An off-centre donor in a parabolic well and a perpendicular magnetic field

The confinement has ω_z = 0.1, and B = 1 lies along z. In effective atomic units and without spin, H = ½(p + A)² + 0.005(z − 0.5)² − 1/r, with A = (−½y, ½x, 0). Enclose E, the lowest level with L_z = m = 0, in the 3D continuum.

Bounds, including intermediate ones, are rounded outwards (lower ones down, upper ones up). Gaps and percentages come from the printed numbers.

In this sector H = H₀ − 1/r with H₀ = ½p² + 0.125ρ² + 0.005z² − 0.005z + 0.00125, where ρ² = x² + y². Its transverse frequency is 0.5. Its spectrum in the sector starts at E₀ = 0.5 + 0.5·0.1 = 0.55.

Dropping the harmonic terms leaves the Coulomb level n = 1, so E ≥ −1/2. By the diamagnetic inequality, 0.46(p + A)² − 1/r ≥ −0.5/0.92. The rest of H is at least 0.0541, so E ≥ −0.4894. Giving 0.42p² to the attraction puts its level n = 1 at −0.5/0.84. Then H₀ − 0.42p² starts at 0.55·√0.16 ≥ 0.2200. Together, E ≥ −0.3753. From above, the trial function e^(−λr) with nℓ = 1s has ⟨H⟩ = 0.5λ² − λ + 0.00125 + 0.255/λ², and λ = 1.3 gives E ≤ −0.3028.

To prove E ≥ ε, show that H − ε has no negative eigenvalue. For a share t of the kinetic energy, write H − ε = [t(p² + λ²)/2 − 1/r] + W. The bracket is diagonal in the Sturmians, which are Coulomb functions with the common exponent λ and ⟨1/r⟩ = 1. Its entries are tλn − 1, with n = radial nodes + ℓ + 1, so only the first few are negative. If W ≥ 0, then W ≥ WP(PWP)⁻¹PW for any projector P (Aronszajn), and with P on a few Sturmians that leaves a finite matrix. For one function φ, with w = ⟨s, Wφ⟩ on each Sturmian s, the determinant changes sign, so that one negative eigenvalue is lifted, if ⟨φ, Wφ⟩ + Σw²/(tλn − 1) < 0. Sturmians left out of a table have w = 0.

Take t = 0.603, λ = 1.5 and ε = −0.3322. Then H₀ − 0.3015p² starts at 0.55·√0.397 ≥ 0.34654. That is at least ε + tλ²/2 = 0.346175, so W ≥ 0. For the single Sturmian φ with nℓ = 1s,
  Wφ = [0.5955/r − 0.79155 + 0.125ρ² + 0.005z² − 0.005z]φ.
The table has each operator's element between s and φ at λ = 1. By scaling, w is their sum with the weights −0.79155/1.5 = −0.5277, 0.125/1.5³ ≈ 0.037037, 0.005/1.5³ ≈ 0.0014815 and −0.005/1.5² ≈ −0.0022222, plus 0.5955 for s = φ.
s (nℓ) | overlap | ρ² | z² | z | w | tλn − 1 | w²/(tλn − 1)
1s | 1 | 2 | 1 | 0 | 0.14336 | −0.0955 | −0.21521
2s | −√2/2 | −3√2 | −3√2/2 | 0 | 0.21286 | 0.809 | 0.056007
2p | 0 | 0 | 0 | √2 | −0.0031427 | 0.809 | 1.22e-5
3s | 0 | 2√3 | √3 | 0 | 0.13087 | 1.7135 | 0.0099953
3p | 0 | 0 | 0 | −√2/2 | 0.0015713 | 1.7135 | 1.44e-6
3d | 0 | −√6 | √6 | 0 | −0.087093 | 1.7135 | 0.0044267
4s | 0 | −1 | −1/2 | 0 | −0.037778 | 2.618 | 5.45e-4
4d | 0 | 1 | −1 | 0 | 0.035556 | 2.618 | 4.83e-4
The last column and ⟨φ, Wφ⟩ = 0.14336 add up to −3.8e-4 < 0. That lifts the bracket's only negative entry, so E ≥ −0.3322.

A mixture φ = Σ c·s does better, at t = 0.87, λ = 1.1 and ε = −0.329. Then H₀ − 0.435p² starts at 0.55·√0.13 ≥ 0.19830. That covers ε + tλ²/2 = 0.19735. With ⟨X⟩ for ⟨s, Xφ⟩ at λ = 1.1,
  w = ⟨s, Wφ⟩ = 0.143·n·c − 0.27475⟨1⟩ + 0.125⟨ρ²⟩ + 0.005⟨z²⟩ − 0.005⟨z⟩.
s (nℓ) | c | ⟨1⟩ | ⟨ρ²⟩ | ⟨z²⟩ | ⟨z⟩ | w | tλn − 1 | w²/(tλn − 1)
1s | 15 | 12.3507 | 16.1643 | 8.08216 | 0 | 0.81259 | −0.043 | −15.356
2s | 2 | −6.0060 | −26.777 | −13.388 | 0 | −1.1919 | 0.914 | 1.5543
2p | 0 | 0 | 0 | 0 | 12.573 | −0.062865 | 0.914 | 0.00432
3s | 0 | −2.2268 | 9.5941 | 4.7970 | 0 | 1.8351 | 1.871 | 1.7999
3p | 0 | 0 | 0 | 0 | −2.1542 | 0.010771 | 1.871 | 6.20e-5
3d | 0 | 0 | −14.592 | 14.592 | 0 | −1.7510 | 1.871 | 1.6387
4s | 0 | 0 | 7.8556 | 3.9278 | 0 | 1.0016 | 2.828 | 0.35474
4p | 0 | 0 | 0 | 0 | −2.6135 | 0.013068 | 2.828 | 6.04e-5
4d | 0 | 0 | −1.4805 | 1.4805 | 0 | −0.17766 | 2.828 | 0.0112
5s | 0 | 0 | −4.7517 | −2.3759 | 0 | −0.60584 | 3.785 | 0.0970
5d | 0 | 0 | 3.9756 | −3.9756 | 0 | 0.47707 | 3.785 | 0.0601
Here Σ cw = 9.805 and the last column sums to −9.836. Their total is negative, so E ≥ −0.329.

Now P takes all Sturmians with n ≤ N. The upper bound is Rayleigh–Ritz's in the same shells, with its own λ, and both are checked in interval arithmetic.
N | functions | λ | t | lower | upper | gap/binding | seconds, given λ
1 | 1 | 1.4 | 0.663 | −0.3305 | −0.302 | 0.033 | 0.02
2 | 3 | 1.9 | 0.415 | −0.3289 | −0.3173 | 0.013 | 0.02
3 | 6 | 1.5 | 0.599 | −0.32676 | −0.3252 | 0.0018 | 0.03
5 | 15 | 1.5 | 0.599 | −0.326351 | −0.326230 | 1.4e-4 | 0.03
7 | 28 | 2 | 0.3797 | −0.3262889 | −0.3262756 | 1.5e-5 | 0.04
10 | 55 | 2.5 | 0.2561 | −0.32628094 | −0.32628078 | 1.8e-7 | 0.07
The binding energy obeys 0.87628078 ≤ E₀ − E ≤ 0.87628094, and relative gaps use its lower end. The earlier lower bounds fall short of the best upper one by 20% (free atom), 19% (diamagnetic inequality), 5.6% (shared kinetic energy), 0.68% (one-function projection) and 0.31% (mixture).

Perturbation theory from −1/2 adds 0.25625 at first order, and −0.2330 (ℓ = 0), −5.625e-5 (ℓ = 1) and −0.048 (ℓ = 2) at second order. Its total, −0.525, is below the best lower bound by 23% of the binding energy.

Keeping only the lowest angular momenta, at N = 7 and the same λ, with t searched afresh:
max ℓ | its weight in ψ at N = 10 (uncertified) | lower | upper
0 | 0.9940 | −0.3273 | −0.3197
1 | 4.3e-5 | −0.3273 | −0.3197
2 | 0.0058 | −0.326308 | −0.32609
3 | 1.7e-6 | −0.326308 | −0.32609
4 | 1.0e-4 | −0.3262891 | −0.326269

The best Ritz function's moments (uncertified), with the first trial's in brackets, are ⟨1/r⟩ ≈ 1.20 (1.30), ⟨ρ²⟩ ≈ 1.07 (1.18), ⟨z²⟩ ≈ 0.723 (0.592) and ⟨z⟩ ≈ 0.0112 (0).

Other levels, bounded the same way:
sector | level | lower | upper | level − E ≥ | ≤
m = −1 | 1 | 0.05329 | 0.05330 | 0.37957 | 0.37959
m = −2 | 1 | 0.16030 | 0.16031 | 0.48658 | 0.48660
m = −3 | 1 | 0.21600 | 0.21601 | 0.54228 | 0.54230

The sector's lowest level of H + gz is concave in g, and its slope is the mean ⟨z⟩. So the chords between lower bounds at ±g and E ≤ −0.32628078 enclose that mean.
g | lower at g | lower at −g | mean ≥ | ≤
0.002 | −0.32626300 | −0.32630788 | 0.0088 | 0.0136
0.0001 | −0.32627981 | −0.32628212 | 0.0097 | 0.0134
0.00002 | −0.32628070 | −0.32628121 | 0.004 | 0.022